Temple's bound with a proved gap for a C₈H₆ hydrocarbon with one triangle and one pentagon in the Hubbard model

The molecule is C₈H₆, with the SMILES C=CC1=CC2=CC2=C1. Its eight carbons, numbered in that order, have one π orbital each, and the nine bonds are 1–2–…–8, 3–8 and 5–7. The Hamiltonian is H = −t Σ hᵢⱼ + U Σ nᵢ↑nᵢ↓, where hᵢⱼ = Σσ (c†ᵢσ cⱼσ + h.c.) hops along a bond. Here t = 1 and U = 1, so energies are in units of t.

With eight π electrons and total spin 0, this finite lattice model has 1,764 multiplets, with energies E₀ ≤ E₁ ≤ …. We bound E₀ from both sides, using only products of the Hamiltonian with vectors.

Bounds are rounded outwards: lower ones (including Temple's ρ) down, and upper ones (the mean energies) up. Differences and percentages come from the printed numbers.

Temple's inequality says that a state with mean energy m and variance σ² gives E₀ ≥ m − σ²/(ρ − m), provided that m < ρ ≤ E₁. It follows from ⟨(H − E₀)(H − ρ)⟩ ≥ 0. A Ritz value for E₁ is an upper bound, so it can't serve as ρ. But the repulsion is positive, so no level Eⱼ falls as U grows, and at U = 0 all are known. The Hückel levels are −2.481, −1.618, −0.689, −0.618, 0.618, 1.170, 1.618 and 2. Listing their occupations from the lowest up, the free singlets begin:

level | occupations | energy
E₀ | 2222 | −10.812
E₁ | 22211 | −9.576
E₂ | 22121 | −9.505
E₃ | 222101 | −9.024
E₄ | 221201 | −8.953
E₅–E₆ | 2221001, 21221 | −8.576
E₇ | 2212001 | −8.505
E₈ | 22202 | −8.340
E₉ | 22112 | −8.269
E₁₀ | 22022 | −8.198
E₁₁ | 22210001 | −8.194
E₁₂ | 22120001 | −8.123
E₁₃ | 212201 | −8.024
E₁₄ | 222011 | −7.788
E₁₅–E₁₆ | 221111 | −7.717
E₁₇ | 12221 | −7.713
E₁₈ | 220211 | −7.646
E₁₉ | 2122001 | −7.576
E₂₀–E₂₁ | 2220101, 21212 | −7.340
E₂₂–E₂₄ | 2211101, 21122 | −7.269
E₂₅ | 222002 | −7.236
E₂₆ | 2202101 | −7.198
E₂₇ | 21220001 | −7.194
E₂₈ | 221102 | −7.165
E₂₉ | 122201 | −7.161
E₃₀ | 220202 | −7.094
E₃₁ | 22201001 | −6.958

The free E₁ gives ρ = −9.577, but at U = 1 the best trial state has m = −8.909273, which is above it. So start from E₃₁ ≥ −6.959 and raise U in steps, with the start and the steps planned from the numerical low spectrum up to the final U. Eⱼ ≥ x means that at most j levels lie below x, so finding i of them in a window under x leaves at most j − i below the window, there and at all larger U. Residuals verify each value to 10⁻⁴ (0.06 s in all, without the planning).

U | known | eigenvalues found below that | conclusion
0.05 | E₃₁ ≥ −6.959 | −6.9913, −7.0546, −7.0635, −7.0819, −7.0946, −7.1252, −7.1525, −7.1612, −7.1807, −7.2375, −7.2419 | E₂₀ ≥ −7.242
0.15 | E₂₀ ≥ −7.242 | −7.2622, −7.3185, −7.3918, −7.3969, −7.4062, −7.4353 | E₁₄ ≥ −7.436
0.25 | E₁₄ ≥ −7.436 | −7.4923, −7.5895, −7.6711, −7.6976, −7.7714, −7.7952, −7.9971, −8.0334, −8.0524 | E₅ ≥ −8.053
0.4 | E₅ ≥ −8.053 | −8.1256, −8.2560 | E₃ ≥ −8.257
0.55 | E₃ ≥ −8.257 | −8.3502, −8.5216 | E₁ ≥ −8.522

So ρ = −8.522 is valid at U = 1, whereas such a chain from E₁₄ or E₂₀ is estimated to end near −8.71 or −8.61. The trial states are Lanczos vectors grown from the free ground singlet, which has Σ⟨nᵢ↑nᵢ↓⟩ = 0.2521 + 0.2488 + 0.2565 + 2×0.3678 + 2×0.2139 + 0.1258 = 2.0466, and so m ≈ −10.812 + 1×2.0466. The tridiagonal matrix begins with −8.77, −3.29, −1.87, 0.72, 1.07 on its diagonal and 0.84, 2.01, 3.23, 4.07 beside it. Lehmann's bound is Temple's for the vector of the same Krylov space that makes it highest. Widths are shares of the 0.144 that m gains in all.

Lanczos steps | m ≥ E₀ | σ² | ρ − m | Temple | width | Lehmann | width
0 | −8.7656 | 0.704 | 0.2436 | −11.66 | 2010% | −11.66 | 2010%
1 | −8.891 | 0.0889 | 0.369 | −9.14 | 173% | −9.11 | 152%
2 | −8.905 | 0.0230 | 0.383 | −8.966 | 42% | −8.952 | 33%
3 | −8.908 | 0.00597 | 0.386 | −8.924 | 11% | −8.920 | 8.3%
4 | −8.90897 | 0.00191 | 0.38697 | −8.9140 | 3.5% | −8.9124 | 2.4%
6 | −8.909244 | 0.000170 | 0.387244 | −8.90969 | 0.31% | −8.90954 | 0.21%
8 | −8.9092687 | 0.0000235 | 0.3872687 | −8.909330 | 0.043% | −8.909305 | 0.025%
10 | −8.909273 | 0.0000042 | 0.387273 | −8.909284 | 0.0076% | −8.909280 | 0.0049%

Taking E₀ ≈ −8.909273, after one step the upper bound is off by 0.018 and Temple's by 0.23. The inequality allows the admixed states to sit at ρ, 0.387 above E₀, while their typical excitation energy σ²/(m − E₀) is 0.0889/0.018 ≈ 4.9. The numerical E₁ ≈ −7.738 in place of ρ would narrow Temple's last bracket by a factor of 3.02. Temple's last bound is −8.909284, and Lehmann's best gives −8.909280 ≤ E₀ ≤ −8.909273. This singlet is nondegenerate, with the next at least 0.387273 higher.